Building Bazley's bound for ¹A′, ³A′ and ³A″ in He₂H₂⁴⁺ (60° rhombus, R = 1.5 bohr)

Two electrons move in the continuum around fixed nuclei: He(1), He(2), H(1) and H(2) go round a rhombus of side R, whose angle at He(1) is 60°, where R = 1.5. In atomic units Ĥ = h₁ + h₂ + 1/r₁₂, with h = −∇²/2 − 2/r_He(1) − 2/r_He(2) − 1/r_H(1) − 1/r_H(2). Energies omit the nuclear repulsion, 1/1.5 + 3·2/1.5 + 4/1.5 + 2/2.598 ≈ 8.103. The point group is Cs, with He(1) at (1.09, 0, 0), He(2) at (−0.29, 0.60, 0), H(1) at (−1.49, −0.30, 0) and H(2) at (−0.11, −0.89, 0). In each of the sectors ¹A′ (totally symmetric), ³A′ and ³A″ (transforming like z), the levels are E₀ ≤ E₁ ≤ …, with each multiplet counted once. Which configurations carry the lower bound on E₀?

Bounds are rounded outwards (lower ones down, upper ones up). Gaps and percentages come from the printed numbers.

The states of h below −1.52 are counted by the eigenvalues above 1 of its Birman–Schwinger kernel. Expanding that in 1540 Sturmians, with a bound on the rest, shows that eigenvalue number 13 is at most 0.952, so there are only 12: 9×a′ + 3×a″. Gaussian orbitals |i⟩ approximate those, and 3×a″ + 6×a′ more, marked °, allow for correlation. Bounds on their residuals prove h ≥ Σ eᵢ|i⟩⟨i| − 1.52(1 − P), where P projects on all 21. These are the main ones used below, with their radius about the centre of charge, their mean inverse distance from each kind of centre (which shows where they sit) and their e:

orbital | √⟨r²⟩ | ⟨1/r_He(1)⟩ | ⟨1/r_He(2)⟩ | ⟨1/r_H(1)⟩ | ⟨1/r_H(2)⟩ | e
1a′ | 0.992 | 1.14 | 1.55 | 0.60 | 0.81 | −4.945
2a′ | 1.26 | 1.62 | 1.20 | 0.56 | 0.67 | −3.992
3a′ | 1.38 | 0.64 | 0.88 | 0.81 | 1.22 | −3.230
1a″ | 1.58 | 0.66 | 0.74 | 0.52 | 0.65 | −2.612
4a′ | 1.8 | 0.64 | 0.70 | 1.10 | 0.76 | −2.515
5a′ | 2.2 | 0.61 | 0.63 | 0.43 | 0.54 | −2.081
6a′ | 2.0 | 0.67 | 0.64 | 0.49 | 0.58 | −1.981
2a″ | 2.2 | 0.58 | 0.53 | 0.51 | 0.49 | −1.809
8a′ | 2.6 | 0.55 | 0.51 | 0.39 | 0.47 | −1.698
4a″° | 2.0 | 0.61 | 0.76 | 0.49 | 0.62 | −1.333
10a′° | 2.0 | 0.96 | 0.81 | 0.65 | 0.63 | −1.150
12a′° | 2.2 | 0.90 | 0.75 | 0.52 | 0.80 | −0.901
13a′° | 2.1 | 0.85 | 0.84 | 0.46 | 0.65 | −0.884
5a″° | 2.2 | 0.86 | 0.63 | 0.47 | 0.55 | −0.788
15a′° | 2.3 | 1.00 | 0.89 | 0.45 | 0.62 | −0.608

Without repulsion a configuration has its bare energy, the sum of its e. A state with an electron outside P is only known to lie above −4.945 − 1.52 = −6.465, a ceiling on every bound from these orbitals. Bazley's projection restores part of the repulsion: by Cauchy–Schwarz, 1/r₁₂ is at least the operator that is (Q r₁₂ Q)⁻¹ on a set Q of configurations and 0 elsewhere, so that replacement lowers every level. A bound is set either by an eigenvalue of the matrix inside Q or by something left outside. Q starts from the lowest configuration. Each later step adds the lowest one outside if that holds the bound down, and otherwise the one that gains most at that step. The first few give a certificate: with their bare energies D on a diagonal and a rounded matrix M ≥ Q r₁₂ Q, completing squares in D + M⁻¹ − x leaves as many negative ones as there are eigenvalues below x. That is done with the exact M⁻¹ and shown rounded, without terms under 0.0005, and rounding M and x can leave it a little below the table's row for the same configurations. The conclusions use each table's last row, and not these short certificates.

¹A′ has 15·16/2 (a′⊗a′) + 6·7/2 (a″⊗a″) = 141 configurations. From above, 256 correlated Gaussians give −8.9232, which leaves 0.9668 to recover from bare (1a′)².

added to Q | its bare energy | bound set by | E₀ ≥ | recovered
(1a′)² | −4.945 − 4.945 = −9.890 | Q's matrix | −9.076 | 84.2%
(2a′)² | −3.992 − 3.992 = −7.984 | Q's matrix | −9.047 | 87.2%
1a′ 5a′ | −4.945 − 2.081 = −7.026 | Q's matrix | −9.035 | 88.4%
1a′ 12a′° | −4.945 − 0.901 = −5.846 | Q's matrix | −9.026 | 89.4%
1a′ 4a′ | −4.945 − 2.515 = −7.460 | Q's matrix | −9.019 | 90.1%
1a′ 10a′° | −4.945 − 1.150 = −6.095 | Q's matrix | −9.013 | 90.7%
(3a′)² | −3.230 − 3.230 = −6.460 | Q's matrix | −9.007 | 91.3%
all 141 |  | Q's matrix | −8.965 | 95.7%

For the first three, with x = −9.036:

rows of M | rows of M⁻¹, to four decimals | diagonal of D + M⁻¹ − x
1.228  −0.317  −0.208 | 0.8792  0.1930  0.0885 | 0.0252
−0.317  1.457  −0.029 | 0.1930  0.7289  0.0288 | 1.7809
−0.208  −0.029  2.129 | 0.0885  0.0288  0.4787 | 2.4887

The quadratic form is about 2.489(v₃ + 0.036v₁ + 0.012v₂)² + 1.781(v₂ + 0.108v₁)² + 0.0013v₁². Outside Q nothing is below 1a′ 2a′ at −8.937, so E₀ ≥ −9.036, against the table's −9.035.

³A′ has 15·14/2 (a′⊗a′) + 6·5/2 (a″⊗a″) = 120 configurations. From above, 256 correlated Gaussians give −8.2965, which leaves 0.6405 to recover from bare 1a′ 2a′.

added to Q | its bare energy | bound set by | E₀ ≥ | recovered
1a′ 2a′ | −4.945 − 3.992 = −8.937 | Q's matrix | −8.356 | 90.7%
2a′ 4a′ | −3.992 − 2.515 = −6.507 | Q's matrix | −8.346 | 92.3%
2a′ 10a′° | −3.992 − 1.150 = −5.142 | Q's matrix | −8.340 | 93.2%
2a′ 6a′ | −3.992 − 1.981 = −5.973 | Q's matrix | −8.334 | 94.1%
1a′ 8a′ | −4.945 − 1.698 = −6.643 | Q's matrix | −8.331 | 94.6%
1a′ 15a′° | −4.945 − 0.608 = −5.553 | Q's matrix | −8.328 | 95.1%
2a′ 13a′° | −3.992 − 0.884 = −4.876 | Q's matrix | −8.326 | 95.4%
all 120 |  | Q's matrix | −8.307 | 98.4%

For the first three, with x = −8.341:

rows of M | rows of M⁻¹, to four decimals | diagonal of D + M⁻¹ − x
1.719  −0.287  −0.158 | 0.6015  0.0857  0.0599 | 0.0055
−0.287  2.309  −0.422 | 0.0857  0.4611  0.0950 | 2.2951
−0.158  −0.422  2.191 | 0.0599  0.0950  0.4790 | 3.6780

The quadratic form is about 3.678(v₃ + 0.016v₁ + 0.026v₂)² + 2.293(v₂ + 0.037v₁)² + 0.0015v₁². Outside Q nothing is below 1a′ 3a′ at −8.175, so E₀ ≥ −8.341, against the table's −8.340.

³A″ has 15·6 (a′⊗a″) = 90 configurations. From above, 256 correlated Gaussians give −6.9487, which leaves 0.6083 to recover from bare 1a′ 1a″.

added to Q | its bare energy | bound set by | E₀ ≥ | recovered
1a′ 1a″ | −4.945 − 2.612 = −7.557 | Q's matrix | −7.009 | 90.1%
1a′ 4a″° | −4.945 − 1.333 = −6.278 | Q's matrix | −6.994 | 92.6%
1a″ 5a′ | −2.612 − 2.081 = −4.693 | Q's matrix | −6.989 | 93.4%
2a′ 2a″ | −3.992 − 1.809 = −5.801 | Q's matrix | −6.984 | 94.2%
2a′ 5a″° | −3.992 − 0.788 = −4.780 | Q's matrix | −6.982 | 94.5%
1a″ 12a′° | −2.612 − 0.901 = −3.513 | Q's matrix | −6.980 | 94.9%
5a′ 4a″° | −2.081 − 1.333 = −3.414 | Q's matrix | −6.979 | 95.0%
all 90 |  | Q's matrix | −6.962 | 97.8%

For the first three, with x = −6.99:

rows of M | rows of M⁻¹, to four decimals | diagonal of D + M⁻¹ − x
1.825  −0.406  −0.232 | 0.5793  0.1139  0.0471 | 0.0123
−0.406  2.026  0.095 | 0.1139  0.5168  −0.0086 | 1.2288
−0.232  0.095  2.625 | 0.0471  −0.0086  0.3854 | 2.6824

The quadratic form is about 2.682(v₃ + 0.018v₁ − 0.003v₂)² + 1.229(v₂ + 0.093v₁)² + 0.0009v₁². Outside Q nothing is below 1a′ 2a″ at −6.754, so E₀ ≥ −6.99, against the table's −6.989.

Taking out of the full Q every configuration with an orbital of one symmetry lowers the bounds by:

orbitals | ¹A′ | ³A′ | ³A″
a′ | 0.925 (to bare (1a′)²) | 0.630 (to bare 1a′ 2a′) | 0.595 (to bare 1a′ 1a″)
a″ | 0.010 | 0.002 | 0.595 (to bare 1a′ 1a″)

The full bounds took 15 s. In the vector that attains each (uncertified), the slack comes from the projected repulsion and from replacing h by e. Those two parts reach from the unrounded bound up to that vector's own true energy, and so need not add up to the gap to the Gaussians' upper bound. That gap is also given relative to the ionization energy (the ion's ground energy, from a separate trial function, less this level's upper bound: −4.944 + 8.923 = 3.979 for ¹A′, −4.944 + 8.296 = 3.352 for ³A′, −4.944 + 6.948 = 2.004 for ³A″).

sector | leading weights | true − projected repulsion | ⟨h₁ + h₂⟩ − bare | gap
¹A′ | (1a′)² 0.968, (2a′)² 0.015, 1a′ 2a′ 0.0048 | 0.9073 − 0.8601 = 0.0472 | 0.0029 | 0.0418 (1.1%)
³A′ | 1a′ 2a′ 0.994, 2a′ 4a′ 0.0015 | 0.6249 − 0.6164 = 0.0085 | 0.0028 | 0.0105 (0.31%)
³A″ | 1a′ 1a″ 0.984, 1a′ 4a″° 0.010, 2a′ 2a″ 0.0015 | 0.5824 − 0.5714 = 0.0110 | 0.0076 | 0.0133 (0.66%)